XY chain of three spins with a mode that stretches one bond and shortens another

With Pauli matrices X, Y, Z, and no cut-off on the quanta, whose energy is the unit,
H = h + a†a + gV(a + a†), g = 0.4,
h = 0.25(Z₁ + Z₂ + Z₃) − 0.5(X₁X₂ + Y₁Y₂ + X₂X₃ + Y₂Y₃),
V = X₁X₂ + Y₁Y₂ − X₂X₃ − Y₂Y₃.
Enclose the lowest energy E.

Bounds are rounded outwards (lower ones down, upper ones up). Gaps come from the printed numbers.

h has the lowest level −1.6642. With |A|² = A†A, dropping |a + gV|² leaves h − 0.16V² ≥ −2.443, where
V² = 4 − 2(Z₁Z₂ + X₁X₃ + Y₁Y₃ + Z₂Z₃).
The bound ignores the commutators
C = [h, V] = 2i(X₁Z₂Y₃ − Y₁Z₂X₃),
D = [V, C] = 4(X₁X₂ + Y₁Y₂ + X₂X₃ + Y₂Y₃),
C†C = 8 − 8Z₁Z₃.

Eigenstates have ⟨[H, Va]⟩ = ⟨(C − V)a − gV²⟩ = 0. Adding cg times this and its adjoint turns the square into |a + g(1 − c)V − gcC|², and leaves h − g²[(1 + c²)V² − c(1 − c)D + c²C†C]. Its lowest level, a lower bound on E for any c, is at least −2.272 at c = 0.15, −2.249 at 0.2, −2.241 at 0.25, −2.250 at 0.3 and −2.315 at 0.4 (near the best of eleven values tried, 10 ms in all). For c = 0.25 the operator is
h − 0.17V² + 0.03D − 0.01C†C = −0.76 + 0.25(Z₁ + Z₂ + Z₃) − 0.38(X₁X₂ + Y₁Y₂ + X₂X₃ + Y₂Y₃) + 0.34(Z₁Z₂ + X₁X₃ + Y₁Y₃ + Z₂Z₃) + 0.08Z₁Z₃.

The adiabatic bound works with the coordinate q = (a + a†)/2 instead. The zero-point energy of an oscillator of frequency κ gives a†a ≥ (1 − κ²)q² − (1 − κ)/2, and what is left can be minimized at each q. The lowest level of h + 0.8qV is concave in q, so it lies above its chords, and its slope is at most 2.32 in size. At q = 0, ±0.2, …, ±1.4 it is at least −1.665, −1.735, −1.93, −2.211, −2.548, −2.919, −3.312, −3.72. With κ = 0.25 the worst piece is −0.954 − 1.965q + 0.9375q² − 0.375, at q ≈ 1.048, so E ≥ −2.359. A finer and wider grid gives −2.357 at κ = 0.25, and a coherent state at q = 0.95 gives E ≤ −1.920.

Ritz gives −1.923 with 1 quantum, −2.023 with 2, −2.0816 with 4 and −2.0874975 with 8. From below, E ≥ x if every 8×8 pivot Fₙ = h + n − x − (n + 1)g²VFₙ₊₁⁻¹V is positive, where a completed square shows Fₙ ≥ n/2 for large n. With that and Ritz at 19 quanta, E is in [−2.0875037, −2.0875036] (50 ms). Relative to the shift from h's level (≈ 0.423) the gaps are 84% (square), 36% (commutator) and 64% (adiabatic).

uncertified means | h | V² | D | C†C
lowest level at c = 0 | −1.54 | 5.65 | 10.31 | 4.70
at c = 0.25 | −1.48 | 5.95 | 9.88 | 4.10
Ritz state, with ⟨a†a⟩ ≈ 0.51 | −1.27 | 5.89 | 8.18 | 7.63

As g varies, with the lower bounds on the left:
g | square | commutator (c) | adiabatic (κ) | E | coherent state
0.1 | −1.705 | −1.692 (0.25) | −1.695 (0.94) | [−1.682, −1.681] | −1.664
0.2 | −1.834 | −1.778 (0.25) | −1.791 (0.75) | [−1.738, −1.737] | −1.664
0.3 | −2.070 | −1.947 (0.25) | −1.981 (0.5) | [−1.853, −1.852] | −1.664
0.4 | −2.443 | −2.241 (0.25) | −2.357 (0.25) | [−2.088, −2.087] | −1.920
0.6 | −3.709 | −3.456 (0.15) | −3.781 (0.1) | [−3.325, −3.324] | −3.303
0.8 | −5.735 | −5.534 (0.1) | −5.956 (0.05) | [−5.473, −5.472] | −5.466